Barta's rule for the Hubbard model on a tetrahedron

The bonds ⟨ij⟩ are 1–2, 1–3, 1–4, 2–3, 2–4, 3–4. N electrons hop with amplitude −t, and a doubly occupied site costs U. Does Barta's rule, that E₀ ≥ min Hψ/ψ for positive ψ, apply to the lowest level E₀ of the sector named? Enclose that level.
  (a) N = 3; t = 3; U = 8; Sᶻ = 1/2; even under the site swap (1 2)(3 4) and odd under the site swap (1 3)(2 4)
  (b) N = 3; t = −1; U = −2; Sᶻ = 1/2; even under the site swap (1 2)(3 4) and even under the site swap (1 3)(2 4)
  (c) N = 3; t = −1; U = −4; Sᶻ = 1/2; even under the site swap (1 2)(3 4) and even under the site swap (1 3)(2 4)

Bounds are rounded outwards (lower ones down, upper ones up). Percentages come from the rounded numbers as printed.

(a) Label an empty site 0 and a full one 2, and order the creation operators by site, ↑ before ↓. A symmetry relabels them, and reordering gives a sign. The amplitudes (with their weights) are ψ₁ on 2↑00 (4), ψ₂ on 20↑0 (4), ψ₃ on 200↑ (4), ψ₄ on ↑↑↓0 (4), ψ₅ on ↑↓↑0 (4), ψ₆ on ↑↓0↑ (4). The weight w counts the configurations that share an amplitude, up to a sign. H is symmetric for the squared norm Σ wψ², and ⟨H⟩ = Σ wψ(Hψ)/Σ wψ². Now
  (Hψ)₁ = 11ψ₁ − 3ψ₂ − 3ψ₃ + 3ψ₅ + 3ψ₆
  (Hψ)₂ = −3ψ₁ + 5ψ₂ − 3ψ₃ + 3ψ₄ − 6ψ₅ − 3ψ₆
  (Hψ)₃ = −3ψ₁ − 3ψ₂ + 5ψ₃ − 3ψ₄ − 3ψ₅ − 6ψ₆
  (Hψ)₄ = 3ψ₂ − 3ψ₃ + 3ψ₄ − 3ψ₅ + 3ψ₆
  (Hψ)₅ = 3ψ₁ − 6ψ₂ − 3ψ₃ − 3ψ₄ − 3ψ₅ − 3ψ₆
  (Hψ)₆ = 3ψ₁ − 3ψ₂ − 6ψ₃ + 3ψ₄ − 3ψ₅ − 3ψ₆
The rule needs every off-diagonal element of H to be negative or zero. Around ψ₂ → ψ₁ → ψ₅ → ψ₂ the elements are −3, 3, −6. An odd number are positive, and changing the signs of amplitudes keeps the elements' product. So they cannot all be made negative, and the rule does not apply.

For an upper bound, ψ = (−1, 5, 5, 0, 8, 8) has Hψ = (7, −59, −59, 0, −96, −96) and ⟨H⟩ = (−28 − 1180 − 1180 − 3072 − 3072)/(4 + 100 + 100 + 256 + 256) = −2133/179 ≤ −11.9162.

Making every off-diagonal element negative can only lower E₀, as replacing ψ by |ψ| shows, and then the rule holds. That matrix maps (4, 7, 7, 6, 10, 10) to (−58, −106, −106, −84, −153, −153), so E₀ ≥ −153/10 = −15.3. Completing squares keeps the signs:
  ⟨ψ|H + 12|ψ⟩ = (12/5)(ψ₂ − ψ₃ + 5ψ₄ − ψ₅ + ψ₆)² + (6/35)(5ψ₁ − 9ψ₂ − 6ψ₃ + 14ψ₅ − 4ψ₆)² + (6/7)(3ψ₁ − 4ψ₂ − 5ψ₃ + 6ψ₆)² + (2/19)(3ψ₁ + 19ψ₂ − 18ψ₃)² + (74/19)(3ψ₁ + ψ₃)² + 44ψ₁² ≥ 0,
so E₀ ≥ −12.

Hence −12 ≤ E₀ ≤ −11.9162, a gap of 0.70% of the trial energy's depth below the best unsymmetrized configuration (at 0). Numerically (uncertified) E₀ ≈ −11.9221, so the lower bound has 93% of the slack.

(b) Now
  (Hψ)₁ = −3ψ₁ + ψ₂ + ψ₃ − ψ₅ − ψ₆
  (Hψ)₂ = ψ₁ − 3ψ₂ + ψ₃ + ψ₄ + ψ₆
  (Hψ)₃ = ψ₁ + ψ₂ − 3ψ₃ − ψ₄ + ψ₅
  (Hψ)₄ = ψ₂ − ψ₃ − ψ₄ − ψ₅ + ψ₆
  (Hψ)₅ = −ψ₁ + ψ₃ − ψ₄ − ψ₅ + ψ₆
  (Hψ)₆ = −ψ₁ + ψ₂ + ψ₄ + ψ₅ − ψ₆
Around ψ₂ → ψ₁ → ψ₃ → ψ₂ the elements are 1, 1, 1, so again the rule does not apply.

For an upper bound, ψ = (6, −3, −3, 0, 2, 2) has Hψ = (−28, 14, 14, 0, −9, −9) and ⟨H⟩ = (−672 − 168 − 168 − 72 − 72)/(144 + 36 + 36 + 16 + 16) = −144/31 ≤ −4.6451. Yet (1, 3, 2, 1, 1, 2) goes to (−1, −3, −2, 1, 1, 2), from which the rule would give the false E₀ ≥ −1.

With its off-diagonal elements made negative, H maps (8, 8, 8, 5, 5, 5) to (−50, −50, −50, −31, −31, −31), so E₀ ≥ −25/4 = −6.25. Better,
  ⟨ψ|H + 5|ψ⟩ = 2(2ψ₁ + ψ₂ + ψ₃ − ψ₅ − ψ₆)² + (2/3)(3ψ₂ + ψ₃ + 2ψ₄ + ψ₅ + 3ψ₆)² + 8ψ₆² + (16/3)(ψ₃ − ψ₄ + ψ₅)² + 8ψ₄² + 8ψ₅² ≥ 0,
so E₀ ≥ −5.

Hence −5 ≤ E₀ ≤ −4.6451, a gap of 13% of the trial energy's depth below the best unsymmetrized configuration (at −2). Numerically E₀ ≈ −4.6458, so the lower bound has over 99% of the slack.

(c) Now
  (Hψ)₁ = −5ψ₁ + ψ₂ + ψ₃ − ψ₅ − ψ₆
  (Hψ)₂ = ψ₁ − 5ψ₂ + ψ₃ + ψ₄ + ψ₆
  (Hψ)₃ = ψ₁ + ψ₂ − 5ψ₃ − ψ₄ + ψ₅
  (Hψ)₄ = ψ₂ − ψ₃ − ψ₄ − ψ₅ + ψ₆
  (Hψ)₅ = −ψ₁ + ψ₃ − ψ₄ − ψ₅ + ψ₆
  (Hψ)₆ = −ψ₁ + ψ₂ + ψ₄ + ψ₅ − ψ₆
Around ψ₂ → ψ₁ → ψ₃ → ψ₂ the elements are 1, 1, 1, so again the rule does not apply.

For an upper bound, ψ = (0, 6, −6, −2, 1, −1) has Hψ = (0, −39, 39, 12, −6, 6) and ⟨H⟩ = (−936 − 936 − 96 − 24 − 24)/(144 + 144 + 16 + 4 + 4) = −84/13 ≤ −6.4615. Yet (1, 3, 1, 3, 1, 1) goes to (−3, −9, −3, −1, −3, 5), from which the rule would give the false E₀ ≥ −3.

With its off-diagonal elements made negative, H maps (12, 12, 12, 5, 5, 5) to (−94, −94, −94, −39, −39, −39), so E₀ ≥ −47/6 ≥ −7.8334. Better,
  ⟨ψ|H + 13/2|ψ⟩ = (2/3)(3ψ₁ + 2ψ₂ + 2ψ₃ − 2ψ₅ − 2ψ₆)² + (2/15)(5ψ₂ + 2ψ₃ + 6ψ₄ + 4ψ₅ + 10ψ₆)² + (14/5)(ψ₃ − 2ψ₄ + 2ψ₅)² + (2/3)(3ψ₄ + 2ψ₅ − 2ψ₆)² + (2/15)(5ψ₅ − 2ψ₆)² + (14/5)ψ₆² ≥ 0,
so E₀ ≥ −13/2.

Hence −6.5 ≤ E₀ ≤ −6.4615, a gap of 1.6% of the trial energy's depth below the best unsymmetrized configuration (at −4). Numerically E₀ ≈ −6.4641, so the lower bound has 93% of the slack.